The lowest δ level of charges 2 and −1 at R = 3.4, by local energies

In atomic units and in the 3D continuum, one electron has h = −∇²/2 − 2/r₁ + 1/r₂, with the two centres fixed 3.4 apart. Bound its lowest energy E with angular momentum 2 about the axis.

Final and intermediate bounds are rounded outwards (lower ones down, upper ones up), with their coefficients and those of P rounded in the safe direction. Gaps come from the printed bounds.

1. One centre. Dropping 1/r₂ leaves an atom, whose lowest level here has n = 3: E ≥ −2²/18 = −2/9 ≥ −0.222223.

2. Separation. Put ξ = (r₁ + r₂)/3.4, η = (r₂ − r₁)/3.4, x = (1 − η)/2 and ψ = ρ²e^(2iφ)·(ξ + c)^σ·e^(βη − pξ)P(x), with σ = 3.4/(2p) − 3. Then hψ/ψ + 2p²/3.4² = (GP/P − f)/(2r₁r₂), where y = 1/(ξ + c),
f = σ[2pc + σ + 5 − 2(p(c² − 1) + c(σ + 2))y + (σ − 1)(c² − 1)y²] and GP = x(1 − x)(4(p² − β²)P + 4βP′ − P″) + (1 − 2x)((6β − 10.2)P − 3P′).
By Barta's inequality, P > 0 and GP ≥ P·max f prove that h, at angular momentum 2, is at least −2p²/R², with R the distance between the centres. P comes from the power series, and a polynomial is nonnegative on [0, 1] if its coefficients' running sums are. Here ρ and φ are cylindrical coordinates.
At p = 0.7, σ = 3.4/1.4 − 3 ≈ −0.57143, and c = 0.6 gives f ≤ −3.010 + 0.468y − 0.574y² ≤ −2.914 for 0 < y ≤ 1/1.6.
With β = 1.3, P = 1 has GP + 2.914P = 0.514 + 4.8x², with running sums 0.514, 0.514, 5.314.
So E ≥ −2·0.7²/3.4² = −49/578 ≥ −0.084776.
At p = 0.66, σ = 3.4/1.32 − 3 ≈ −0.42424, and c = 0.5 gives f ≤ −2.2212 + 0.2486y − 0.4531y² ≤ −2.1871 for 0 < y ≤ 1/1.5.
With β = 1, P = 1 − 0.68x has GP + 2.1871P = 0.0271 + 0.711172x + 0.800768x² − 1.535168x³, with running sums 0.0271, 0.738272, 1.53904, 0.003872.
So E ≥ −2·0.66²/3.4² ≥ −0.075364.
At p = 0.649, σ = 3.4/1.298 − 3 ≈ −0.38059, and c = 0.5 gives f ≤ −2.0050 + 0.2459y − 0.3940y² ≤ −1.9666 for 0 < y ≤ 1/1.5.
With β = 1.2, P = 1 − 0.35x − 0.19x² has GP + 1.9666P = 0.0166 + 0.026494x + 0.7938606x² + 0.03196864x³ − 0.77428724x⁴, with running sums 0.0166, 0.043094, 0.8369546, 0.86892324, 0.094636.
So E ≥ −2·0.649²/3.4² ≥ −0.072873.
At p = 0.644, σ = 3.4/1.288 − 3 ≈ −0.36025, and c = 0.47 gives f ≤ −1.88954 + 0.19378y − 0.38178y² ≤ −1.86495 for 0 < y ≤ 1/1.47.
With β = 0.9, P = 1 − 0.979x + 0.186x² + 0.044x³ has GP + 1.86495P = 0.00195 + 0.00595795x − 0.007809476x² + 0.00652756x³ + 0.171709952x⁴ + 0.069566464x⁵, with running sums 0.00195, 0.00790795, 0.000098474, 0.006626034, 0.178335986, 0.24790245.
So E ≥ −2·0.644²/3.4² ≥ −0.071754.
At p = 0.6434, σ = 3.4/1.2868 − 3 ≈ −0.35779, and c = 0.47 gives f ≤ −1.87731 + 0.19362y − 0.37848y² ≤ −1.85254 for 0 < y ≤ 1/1.47.
With β = 1, P = 1 − 0.7825x + 0.0084x² + 0.06x³ + 0.007x⁴ has GP + 1.85254P = 0.00004 + 0.00054169x + 0.0005211532x² + 0.000527518416x³ + 0.010609858784x⁴ + 0.07103972528x⁵ + 0.01640902032x⁶, with running sums 0.00004, 0.00058169, 0.0011028432, 0.001630361616, 0.0122402204, 0.08327994568, 0.099688966.
So E ≥ −2·0.6434²/3.4² ≥ −0.071620.

3. A trial state. Take ρ²e^(2iφ)·e^(−0.71ξ)Y with Y = 1 + 1.7η + 1.1η². The volume element is (ξ² − η²)dξ dη. So for charges Z₁ and Z₂ and a decay rate w in ξ, ⟨h⟩ = 2⟨w²(ξ² − 1) + (1 − η²)Y′²/Y² − R(Z₁ + Z₂)ξ − R(Z₁ − Z₂)η⟩/(R²⟨ξ² − η²⟩), with separate averages over ξ and η. The prefactor is harmonic, so it only changes the weights. The weight (ξ² − 1)²e^(−1.42ξ) on ξ > 1 gives ⟨ξ⟩ ≈ 3.89157 and ⟨ξ²⟩ ≈ 17.4433. Also
Y² = 1 + 3.4η + 5.09η² + 3.74η³ + 1.21η⁴ and (1 − η²)Y′² = 2.89 + 7.48η + 1.95η² − 7.48η³ − 4.84η⁴.
The weight (1 − η²)²Y² has mean 7496/7875 on |η| < 1, and gives ⟨η⟩ = 697/1874, ⟨η²⟩ = 216/937 and ⟨(1 − η²)Y′²/Y²⟩ = 3085/1874. So
⟨h⟩ ≈ 2(0.71²·16.4433 + 1.64621 − 3.4·3.89157 − 10.2·0.371932)/(3.4²(17.4433 − 0.230523)), and ⟨h⟩ ≤ −0.071261.

Result: −0.071620 ≤ E ≤ −0.071261. Relative to the trial state's total binding, 0.071261, the gaps are 212% (one centre), 19.0% (P of degree 0), 5.8% (P of degree 1), 2.3% (P of degree 2), 0.69% (P of degree 3) and 0.50% (P of degree 4). Numerical separation gives −0.071554 (uncertified), 0.000066 above the lower bound and 0.000293 below the upper. At p = 0.6434, the best functions of ξ and η would have max f ≈ −1.855725 and min GP/P ≈ −1.849303 (uncertified), where the proof has −1.85254 for both.
With the centres' own energy −2/3.4, the total lies between −0.659856 and −0.659496, at least 0.437273 below the separated limit −2/9.

Second case. One electron has h = −∇²/2 − 2/r₁ + 1/r₂, with the two centres fixed 8.4 apart.

1. One centre. As in the last case.

2. Separation. Put ξ = (r₁ + r₂)/8.4, η = (r₂ − r₁)/8.4, x = (1 − η)/2 and ψ = ρ²e^(2iφ)·(ξ + c)^σ·e^(βη − pξ)P(x), with σ = 8.4/(2p) − 3. Then hψ/ψ + 2p²/8.4² = (GP/P − f)/(2r₁r₂), where y = 1/(ξ + c),
f = σ[2pc + σ + 5 − 2(p(c² − 1) + c(σ + 2))y + (σ − 1)(c² − 1)y²] and GP = x(1 − x)(4(p² − β²)P + 4βP′ − P″) + (1 − 2x)((6β − 25.2)P − 3P′).
At p = 2.15, σ = 8.4/4.3 − 3 ≈ −1.0465, and c = 0.85 gives f ≤ −7.962 + 0.448y − 0.594y² ≤ −7.877 for 0 < y ≤ 1/1.85.
With β = 2.9, P = 1 has GP + 7.877P = 0.077 + 0.45x + 15.15x², with running sums 0.077, 0.527, 15.677.
So E ≥ −2·2.15²/8.4² ≥ −0.131024.
At p = 2.11, σ = 8.4/4.22 − 3 ≈ −1.0095, and c = 0.84 gives f ≤ −7.606 + 0.426y − 0.597y² ≤ −7.530 for 0 < y ≤ 1/1.84.
With β = 3.4, P = 1 + 0.9x has GP + 7.530P = 0.03 + 1.2654x − 0.75684x² + 25.58844x³, with running sums 0.03, 1.2954, 0.53856, 26.127.
So E ≥ −2·2.11²/8.4² ≥ −0.126194.
At p = 2.077, σ = 8.4/4.154 − 3 ≈ −0.97785, and c = 0.84 gives f ≤ −7.3451 + 0.4834y − 0.5693y² ≤ −7.2424 for 0 < y ≤ 1/1.84.
With β = 2.9, P = 1 − 0.19x − 0.51x² has GP + 7.2424P = 0.0124 + 0.05766x + 0.04967396x² + 9.11897088x³ − 8.35598484x⁴, with running sums 0.0124, 0.07006, 0.11973396, 9.23870484, 0.88272.
So E ≥ −2·2.077²/8.4² ≥ −0.122277.
At p = 2.069, σ = 8.4/4.138 − 3 ≈ −0.97003, and c = 0.84 gives f ≤ −7.2809 + 0.4968y − 0.5625y² ≤ −7.1712 for 0 < y ≤ 1/1.84.
With β = 3.2, P = 1 + 0.39x − 0.506x² − 0.427x³ has GP + 7.1712P = 0.0012 − 0.000188x + 0.00331596x² + 1.094610176x³ + 9.389680476x⁴ − 10.178380212x⁵, with running sums 0.0012, 0.001012, 0.00432796, 1.098938136, 10.488618612, 0.3102384.
So E ≥ −2·2.069²/8.4² ≥ −0.121337.
At p = 2.067, σ = 8.4/4.134 − 3 ≈ −0.96807, and c = 0.836 gives f ≤ −7.2488 + 0.4653y − 0.5736y² ≤ −7.1544 for 0 < y ≤ 1/1.836.
With β = 3.5, P = 1 + 0.984x − 0.116x² − 0.681x³ − 0.399x⁴ has GP + 7.1544P = 0.0024 + 0.0050856x + 0.000450304x² − 0.007298x³ + 3.02396926x⁴ + 9.993767592x⁵ − 12.732107556x⁶, with running sums 0.0024, 0.0074856, 0.007935904, 0.000637904, 3.024607164, 13.018374756, 0.2862672.
So E ≥ −2·2.067²/8.4² ≥ −0.121103.
At p = 2.066, σ = 8.4/4.132 − 3 ≈ −0.96709, and c = 0.835 gives f ≤ −7.2368 + 0.4584y − 0.5759y² ≤ −7.1455 for 0 < y ≤ 1/1.835.
With β = 2.8, P = 1 − 0.419x − 0.521x² − 0.026x³ + 0.121x⁴ + 0.085x⁵ has GP + 7.1455P = 0.0025 + 0.0002595x + 0.005445844x² + 0.005847752x³ + 0.01495038x⁴ + 3.415240828x⁵ − 2.817683264x⁶ + 1.21435896x⁷, with running sums 0.0025, 0.0027595, 0.008205344, 0.014053096, 0.029003476, 3.444244304, 0.62656104, 1.84092.
So E ≥ −2·2.066²/8.4² ≥ −0.120986.

3. A trial state. Take ρ²e^(2iφ)·e^(−2.4ξ)Y with Y = 1 + 4η + 9η² + 7.5η³. The weight (ξ² − 1)²e^(−4.8ξ) on ξ > 1 gives ⟨ξ⟩ = 13993/8088 and ⟨ξ²⟩ ≈ 3.162617. Also
Y² = 1 + 8η + 34η² + 87η³ + 141η⁴ + 135η⁵ + 56.25η⁶ and (1 − η²)Y′² = 16 + 144η + 488η² + 666η³ + 2.25η⁴ − 810η⁵ − 506.25η⁶.
The weight (1 − η²)²Y² has mean 8494/1155 on |η| < 1, and gives ⟨η⟩ = 2528/4247, ⟨η²⟩ ≈ 0.3966540 and ⟨(1 − η²)Y′²/Y²⟩ = 23058/4247. So
⟨h⟩ ≈ 2(2.4²·2.162617 + 5.429244 − 8.4·1.730094 − 25.2·0.5952437)/(8.4²(3.162617 − 0.3966540)), and ⟨h⟩ ≤ −0.119354.

Result: −0.120986 ≤ E ≤ −0.119354. Relative to the trial state's total binding, 0.119354, the gaps are 86.2% (one centre), 9.8% (P of degree 0), 5.7% (P of degree 1), 2.4% (P of degree 2), 1.7% (P of degree 3), 1.5% (P of degree 4) and 1.4% (P of degree 5). Numerical separation gives −0.120853 (uncertified). At p = 2.066, the best functions of ξ and η would have max f ≈ −7.14768 and min GP/P ≈ −7.13497 (uncertified), where the proof has −7.1455 for both.
With the centres' own energy −2/8.4, the total lies between −0.359082 and −0.357449, at least 0.135226 below the separated limit −2/9.